Three-index conditions on a few orbitals: 3-borylcyclopropene (C₃H₅B) with C3–H3 at 1.6 Å, (6e, 7o)

The model geometry is Cs, with these bond lengths in Å: C1–C2 1.28; C1–C3, C2–C3 1.54; B–C3 1.53; C1–H1, C2–H2 1.06; C3–H3 1.09; B–H4 1.17; B–H5 1.17. Angles: C1–C3–B 121°, H3–C3–B 119°, H4–B–C3 120°, H5–B–C3 120°, H1–C1–C3 141°. Dihedrals: H1–C1–C3–B 75°, C1–C3–B–H4 about −151°, H5–B–C3–C1 about 29°, H3–C3–B–H4 0°. From there C3–H3 is set to 1.6 Å, the pieces moving rigidly. H is the Coulomb Hamiltonian of 6 electrons in the 7 natural orbitals of a ¹A′ CASSCF/6-31G solution, with 11 inner orbitals (8 a′, 3 a″) kept full. This finite model is defined by its integrals in double precision, and its lower bounds say nothing about the continuum.

Orbitals (Cs labels; main atomic weights):
1 (a′): σ(B–H4); H4 1s 49%, B 2p 36%
2 (a′): σ(C3–H3); C1/C2 2p 36%, C3 2p 32%, H3 1s 25%
3 (a′): mixed; C1/C2 2p 61%, H3 1s 27%
4 (a″): mixed; C1/C2 2p 100%
5 (a′): σ*(C3–H3); H3 1s 48%, C3 2p 36%
6 (a′): σ*(B–H4); H4 1s 49%, B 2p 28%
7 (a″): B 2p

The determinant Φ with occupations |2220000⟩ lies at −140.9318 hartree. E is H's lowest singlet eigenvalue, in millihartree (mEh) from there, and −E will be called the correlation energy. On which orbitals must T1 and T2′ be imposed to mend the DQG lower bound?

Energy bounds are rounded outwards (lower ones down, upper ones up). The gaps and percentages that follow come from the printed numbers.

⟨H⟩ is linear in the one- and two-electron density matrices (the moments), so its minimum under conditions that every state obeys is a lower bound, here certified in interval arithmetic. The minimizing moments are called the optimum. With annihilators a, occupations n = a†a and their total N, ⟨B†B⟩ ≥ 0 for any linear combination B of monomials aa (D), a†a† (Q) or a†a (G). For aaa (T1) or a†aa (T2), the three-electron terms cancel in ⟨B†B + BB†⟩ ≥ 0. T2′ is ⟨B†B + CC†⟩ ≥ 0, where C is of type a†aa and B adds single annihilators to it. The moments are spin-invariant, and obey the sum rules ⟨X(N − 6)⟩ = ⟨XS_z⟩ = 0 for X = 1 or a†a.

Full CI (260 ¹A′ functions) gives a state Ψ with the leading weights |2220000⟩ 0.909, |2202000⟩ 0.021, |2110200⟩ 0.018, |2112000⟩ 0.018, |2020200⟩ 0.010, |2200200⟩ 0.0098 and occupations 1.983, 1.932, 1.898, 0.089, 0.081, 0.015, 0.002. Ψ proves E ≤ −78.9045 and is numerically exact, so a lower bound's gap to that is its own slack. DQG gives E ≥ −79.605 in 0.09 s, a gap of 0.7005 mEh, or 0.89% of the correlation energy.

Restricted to k orbitals, T1 and T2′ are matrices with one row for each operator, or k(2k² − k + 1) spin-adapted rows. The DQG optimum, with (uncertified) occupations 1.983, 1.932, 1.896, 0.089, 0.082, 0.015, 0.003, violates them by over 10⁻⁵ on 13 of the 21 pairs, 35 of the 35 triples and 35 of the 35 quadruples of orbitals. An eigenvalue is the least value of a condition's mean square over B with coefficients of norm 1. Each line below adds the conditions on one of the most violated sets to DQG, or on all sets of a size at once, as separate matrices.
orbitals | rows | lowest eigenvalue | E ≥ | DQG gap closed
{2,6} | 14 | −0.0026 | −79.593 | 1.7%
{2,3} | 14 | −0.0014 | −79.545 | 8.6%
{2,3,6} | 48 | −0.0032 | −79.537 | 9.7%
{2,5,6} | 48 | −0.0028 | −79.586 | 2.7%
{1,2,6} | 48 | −0.0027 | −79.544 | 8.7%
{1,2,3,4} | 116 | −0.0070 | −79.474 | 19%
{2,3,5,6} | 116 | −0.0036 | −79.296 | 44%
{2,3,4,6} | 116 | −0.0034 | −79.485 | 17%
{1,2,3,6} | 116 | −0.0034 | −79.505 | 14%
all pairs | 294 | – | −79.540 | 9.3%
all triples | 1680 | – | −79.273 | 47%
all quadruples | 4060 | – | −79.0688 | 77%

Now grow the best of those quadruples, 2 [σ(C3–H3)], 3 [mixed], 5 [σ*(C3–H3)] and 6 [σ*(B–H4)], by adding each time the orbital that exposes the lowest eigenvalue. The DQG optimum violates T1 on the set. Take B₁ = a₆↑a₅↑a₃↓ and B₂ = a₆↑a₅↑a₂↓ (braces are anticommutators).
rounded mean of | Ψ | DQG
{B₁†, B₁} = n₃↓n₅↑n₆↑ + (1−n₃↓)(1−n₅↑)(1−n₆↑) = 1 − n₃↓ − n₅↑ − n₆↑ + n₃↓n₅↑ + n₃↓n₆↑ + n₅↑n₆↑ | 0.0300 | 0.0293
{B₂†, B₂} = n₂↓n₅↑n₆↑ + (1−n₂↓)(1−n₅↑)(1−n₆↑) | 0.0128 | 0.0088
{B₁†, B₂} = [n₅↑n₆↑ − (1−n₅↑)(1−n₆↑)]a†₃↓a₂↓ = −(1 − n₅↑ − n₆↑)a†₃↓a₂↓ | −0.0194 | −0.0167
In the last column the cross term's size exceeds the Cauchy–Schwarz limit √(0.0293×0.0088) = 0.0161. For B = B₁ + 2B₂, ⟨B†B + BB†⟩ = 0.0293 + 4×0.0088 − 4×0.0167 = −0.0023, against 0.0036 in Ψ.
The DQG optimum violates T2′ on the set. For B = a†₂↓a₃↑a₂↑, {B†, B} = n₂↑(1−n₂↓)n₃↑ + (1−n₂↑)n₂↓(1−n₃↑) = n₂↓ − n₂↑n₂↓ + n₂↑n₃↑ − n₂↓n₃↑ has the mean 0.0001 in Ψ, but −0.0013 in that optimum. With 116 rows on {2,3,5,6} (0.2 s), E ≥ −79.296: 44% of the DQG gap is closed.

Adding orbital 1, 4 or 7 would expose an eigenvalue of −0.0017, −0.0030 or −0.00031, so 4 [mixed] is next. The previous optimum violates T1 on the enlarged set. For B = a₅↑a₄↑a₂↑, {B†, B} = n₂↑n₄↑n₅↑ + (1−n₂↑)(1−n₄↑)(1−n₅↑) = 1 − n₂↑ − n₄↑ − n₅↑ + n₂↑n₄↑ + n₂↑n₅↑ + n₄↑n₅↑ has the mean 0.0001 in Ψ, but −0.0004 in that optimum.
The previous optimum violates T2′ on the enlarged set. For B = a†₄↓a₄↑a₂↑, {B†, B} = n₂↑n₄↑(1−n₄↓) + (1−n₂↑)(1−n₄↑)n₄↓ = n₄↓ + n₂↑n₄↑ − n₂↑n₄↓ − n₄↑n₄↓ has the mean 0.00001 in Ψ, but −0.00013 in that optimum. With 230 rows on {2,3,4,5,6} (0.2 s), E ≥ −79.184: 60% of the DQG gap is closed.

Adding orbital 1 or 7 would expose an eigenvalue of −0.0013 or −0.00074, so 1 [σ(B–H4)] is next. The previous optimum violates T1 on the enlarged set. Take B₁ = a₅↑a₃↑a₁↑, B₂ = a₅↑a₂↑a₁↑ and B₃ = a₅↑a₃↑a₂↑.
rounded mean of | Ψ | optimum
{B₁†, B₁} = n₁↑n₃↑n₅↑ + (1−n₁↑)(1−n₃↑)(1−n₅↑) = 1 − n₁↑ − n₃↑ − n₅↑ + n₁↑n₃↑ + n₁↑n₅↑ + n₃↑n₅↑ | 0.01981 | 0.01988
{B₂†, B₂} = n₁↑n₂↑n₅↑ + (1−n₁↑)(1−n₂↑)(1−n₅↑) | 0.01900 | 0.01918
{B₃†, B₃} = n₂↑n₃↑n₅↑ + (1−n₂↑)(1−n₃↑)(1−n₅↑) | 0.00006 | 0.00003
{B₁†, B₂} = [n₁↑n₅↑ − (1−n₁↑)(1−n₅↑)]a†₃↑a₂↑ = −(1 − n₁↑ − n₅↑)a†₃↑a₂↑ | −0.01935 | −0.01940
{B₁†, B₃} = [n₃↑n₅↑ − (1−n₃↑)(1−n₅↑)]a†₁↑a₂↑ = −(1 − n₃↑ − n₅↑)a†₁↑a₂↑ | −0.00043 | −0.00003
{B₂†, B₃} = −[n₂↑n₅↑ − (1−n₂↑)(1−n₅↑)]a†₁↑a₃↑ = (1 − n₂↑ − n₅↑)a†₁↑a₃↑ | 0.00041 | 0.00068
For B = B₁ + B₂ − B₃, the last column gives ⟨B†B + BB†⟩ = 0.01988 + 0.01918 + 0.00003 − 2×0.01940 + 2×0.00003 − 2×0.00068 = −0.00101, against 0.00021 in Ψ.
The previous optimum violates T2′ on the enlarged set. Take B₁ = a†₁↓a₄↓a₂↑, B₂ = a†₁↓a₄↓a₃↑ and B₃ = a†₁↓a₄↓a₁↑.
rounded mean of | Ψ | optimum
{B₁†, B₁} = (1−n₁↓)n₂↑n₄↓ + n₁↓(1−n₂↑)(1−n₄↓) = n₁↓ − n₁↓n₂↑ − n₁↓n₄↓ + n₂↑n₄↓ | 0.01984 | 0.01975
{B₂†, B₂} = (1−n₁↓)n₃↑n₄↓ + n₁↓(1−n₃↑)(1−n₄↓) | 0.01902 | 0.01924
{B₃†, B₃} = n₁↑(1−n₁↓)n₄↓ + (1−n₁↑)n₁↓(1−n₄↓) | 0.00014 | 0.00004
{B₁†, B₂} = [(1−n₁↓)n₄↓ − n₁↓(1−n₄↓)]a†₂↑a₃↑ = −(n₁↓ − n₄↓)a†₂↑a₃↑ | 0.01936 | 0.01946
{B₁†, B₃} = [(1−n₁↓)n₄↓ − n₁↓(1−n₄↓)]a†₂↑a₁↑ = −(n₁↓ − n₄↓)a†₂↑a₁↑ | 0.00037 | −0.00028
{B₂†, B₃} = [(1−n₁↓)n₄↓ − n₁↓(1−n₄↓)]a†₃↑a₁↑ = −(n₁↓ − n₄↓)a†₃↑a₁↑ | 0.00037 | 0.00043
For B = B₁ − B₂ + B₃, the last column gives ⟨B†B + BB†⟩ = 0.01975 + 0.01924 + 0.00004 − 2×0.01946 − 2×0.00028 − 2×0.00043 = −0.00131, against 0.00028 in Ψ. With 402 rows on {1,2,3,4,5,6} (0.5 s), E ≥ −78.9943: 87% of the DQG gap is closed.

Orbital 7 [B 2p] comes last. With 644 rows on {1,2,3,4,5,6,7} (1.3 s), E ≥ −78.9086: 99.4% of the DQG gap is closed, and 0.0041 mEh (0.0052% of the correlation energy) is left.

Leaving one orbital out loses part of the full gain, from DQG to T1 and T2′ on all orbitals:
orbital | occupation in Ψ | E ≥ | share of the full gain lost
1 [σ(B–H4)] | 1.983 | −79.129 | 32%
2 [σ(C3–H3)] | 1.932 | −79.304 | 57%
3 [mixed] | 1.898 | −79.245 | 48%
4 [mixed] | 0.089 | −79.0001 | 13%
5 [σ*(C3–H3)] | 0.081 | −79.306 | 57%
6 [σ*(B–H4)] | 0.015 | −79.159 | 36%
7 [B 2p] | 0.002 | −78.9943 | 12%

So 5 of the 7 orbitals, with 36% of the rows, bring 60% of what all 7 gain.